A Robin wall in a quadratic-plus-quartic potential

(a) A particle on x > 0, with ψ′(0) = ψ(0), has H = −d²/dx² + V with V = 2x⁴ − x²/4 (ħ²/2m = 1). Enclose its lowest energy E₀.
(b) As in (a), with V = 4x⁴ − x²/4.
(c) As in (a), with V = 9x⁴ − x²/4.

Bounds are rounded outwards (lower ones down, upper ones up). Gaps and percentages come from the rounded numbers as printed.

(a) The energy is ∫(ψ′² + Vψ²) + ψ(0)². Completing the square with any W gives ∫((ψ′ + Wψ)² + Uψ²), with U = V + W′ − W², plus a boundary term. The boundary term is (W(0) + 1)ψ(0)², so W(0) = −1 gives E₀ ≥ inf U.

With W = ax − 1, inf U is largest near a = 2.64. For W = 8x/3 − 1, U = 2x⁴ − x²/4 + 8/3 − (64x²/9 − 16x/3 + 1), and
  U − 3/2 = 2x⁴ − 265x²/36 + 16x/3 + 1/6 = (x − 9/8)²(2x² + 9x/2 + 31/288) + (1/8)(x − 23/48)² + 1/576 ≥ 0
so E₀ ≥ 3/2 = 1.5.

With W = −1 + ax + bx², inf U is largest near a = 2.78 and b = −0.467. For W = −1 + 11x/4 − x²/2, U = 2x⁴ − x²/4 + 11/4 − x − (x⁴/4 − 11x³/4 + 137x²/16 − 11x/2 + 1), and
  U − 7/4 = 7x⁴/4 + 11x³/4 − 141x²/16 + 9x/2 = x(x − 1)²(7x/4 + 239/192) + (961/192)x(x − 25/31)² ≥ 0
so E₀ ≥ 7/4 = 1.75.

Upper bound. In this form of the energy a trial state needs no condition at 0. Take ψ = (1 + 5x)φ with φ = e^(−5x/2), so that ψ′/φ = 5/2 − 25x/2. Averaging over the normalized φ², ⟨xⁿ⁺¹⟩/⟨xⁿ⟩ = (n + 1)/5, so ⟨x⟩ = 1/5, ⟨x²⟩ = 2/25, ⟨x³⟩ = 6/125, ⟨x⁴⟩ = 24/625, ⟨x⁵⟩ = 24/625 and ⟨x⁶⟩ = 144/3125. Then
  norm = ⟨25x² + 10x + 1⟩ = 2 + 2 + 1 = 5
  kinetic = ⟨625x²/4 − 125x/2 + 25/4⟩ = 25/2 − 25/2 + 25/4 = 25/4
  potential = ⟨50x⁶ + 20x⁵ − 17x⁴/4 − 5x³/2 − x²/4⟩ = 288/125 + 96/125 − 102/625 − 3/25 − 1/50 = 3461/1250
Also ψ(0)²/∫φ² = 5, so E₀ ≤ (25/4 + 3461/1250 + 5)/5 = 35047/12500 < 2.81.

So 1.75 ≤ E₀ ≤ 2.81, a gap of 46% of the zero-point energy (2.31). Numerically (uncertified) E₀ ≈ 2.307. On the same scale the lower bounds 1.50 and 1.75 miss it by 35% and 24%, and the upper by 22%.

(b) The boundary term is (W(0) + 1)ψ(0)², so W(0) = −1 gives E₀ ≥ inf U.

With W = ax − 1, inf U is largest near a = 3.16. For W = 25x/8 − 1, U = 4x⁴ − x²/4 + 25/8 − (625x²/64 − 25x/4 + 1), and
  U − 25/12 = 4x⁴ − 641x²/64 + 25x/4 + 1/24 = x(x − 11/12)²(4x + 22/3) + 13x²/192 + 19x/216 + 1/24 ≥ 0
so E₀ ≥ 25/12 > 2.08.

Upper bound. Take ψ = (1 + 6x)φ with φ = e^(−3x), so that ψ′/φ = 3 − 18x. Averaging over the normalized φ², ⟨xⁿ⁺¹⟩/⟨xⁿ⟩ = (n + 1)/6, so ⟨x⟩ = 1/6, ⟨x²⟩ = 1/18, ⟨x³⟩ = 1/36, ⟨x⁴⟩ = 1/54, ⟨x⁵⟩ = 5/324 and ⟨x⁶⟩ = 5/324. Then
  norm = ⟨36x² + 12x + 1⟩ = 2 + 2 + 1 = 5
  kinetic = ⟨324x² − 108x + 9⟩ = 18 − 18 + 9 = 9
  potential = ⟨144x⁶ + 48x⁵ − 5x⁴ − 3x³ − x²/4⟩ = 20/9 + 20/27 − 5/54 − 1/12 − 1/72 = 599/216
Also ψ(0)²/∫φ² = 6, so E₀ ≤ (9 + 599/216 + 6)/5 = 3839/1080 < 3.56.

Take ψ = (1 + 4x + 18x²)φ with φ = e^(−4x), so that ψ′/φ = 20x − 72x². Averaging over the normalized φ², ⟨xⁿ⁺¹⟩/⟨xⁿ⟩ = (n + 1)/8, so ⟨x⟩ = 1/8, ⟨x²⟩ = 1/32, ⟨x³⟩ = 3/256, ⟨x⁴⟩ = 3/512, ⟨x⁵⟩ = 15/4096, ⟨x⁶⟩ = 45/16384, ⟨x⁷⟩ = 315/131072 and ⟨x⁸⟩ = 315/131072. Then
  norm = ⟨324x⁴ + 144x³ + 52x² + 8x + 1⟩ = 243/128 + 27/16 + 13/8 + 1 + 1 = 923/128
  kinetic = ⟨5184x⁴ − 2880x³ + 400x²⟩ = 243/8 − 135/4 + 25/2 = 73/8
  potential = ⟨1296x⁸ + 576x⁷ + 127x⁶ − 4x⁵ − 9x⁴ − 2x³ − x²/4⟩ = 25515/8192 + 2835/2048 + 5715/16384 − 15/1024 − 27/512 − 3/128 − 1/128 = 77809/16384
Also ψ(0)²/∫φ² = 8, so E₀ ≤ (73/8 + 77809/16384 + 8)/(923/128) < 3.04.

So 2.08 ≤ E₀ ≤ 3.04, a gap of 34% of the zero-point energy (2.85). Numerically (uncertified) E₀ ≈ 2.842. On the same scale the lower bound misses it by 27%, and the upper bounds 3.56 and 3.04 by 25% and 6.9%.

(c) The boundary term is (W(0) + 1)ψ(0)², so W(0) = −1 gives E₀ ≥ inf U.

With W = ax − 1, inf U is largest near a = 3.90. For W = 19x/5 − 1, U = 9x⁴ − x²/4 + 19/5 − (361x²/25 − 38x/5 + 1), and
  U − 11/4 = 9x⁴ − 1469x²/100 + 38x/5 + 1/20 = x(x − 3/4)²(9x + 27/2) + 199x²/400 + x/160 + 1/20 ≥ 0
so E₀ ≥ 11/4 = 2.75.

Upper bound. Take ψ = (1 + 5x)φ with φ = e^(−3x), so that ψ′/φ = 2 − 15x. Averaging over the normalized φ², ⟨xⁿ⁺¹⟩/⟨xⁿ⟩ = (n + 1)/6, so ⟨x⟩ = 1/6, ⟨x²⟩ = 1/18, ⟨x³⟩ = 1/36, ⟨x⁴⟩ = 1/54, ⟨x⁵⟩ = 5/324 and ⟨x⁶⟩ = 5/324. Then
  norm = ⟨25x² + 10x + 1⟩ = 25/18 + 5/3 + 1 = 73/18
  kinetic = ⟨225x² − 60x + 4⟩ = 25/2 − 10 + 4 = 13/2
  potential = ⟨225x⁶ + 90x⁵ + 11x⁴/4 − 5x³/2 − x²/4⟩ = 125/36 + 25/18 + 11/216 − 5/72 − 1/72 = 1043/216
Also ψ(0)²/∫φ² = 6, so E₀ ≤ (13/2 + 1043/216 + 6)/(73/18) = 3743/876 < 4.28.

So 2.75 ≤ E₀ ≤ 4.28, a gap of 42% of the zero-point energy (3.61). Numerically (uncertified) E₀ ≈ 3.605. On the same scale the lower bound misses it by 24%, and the upper by 19%.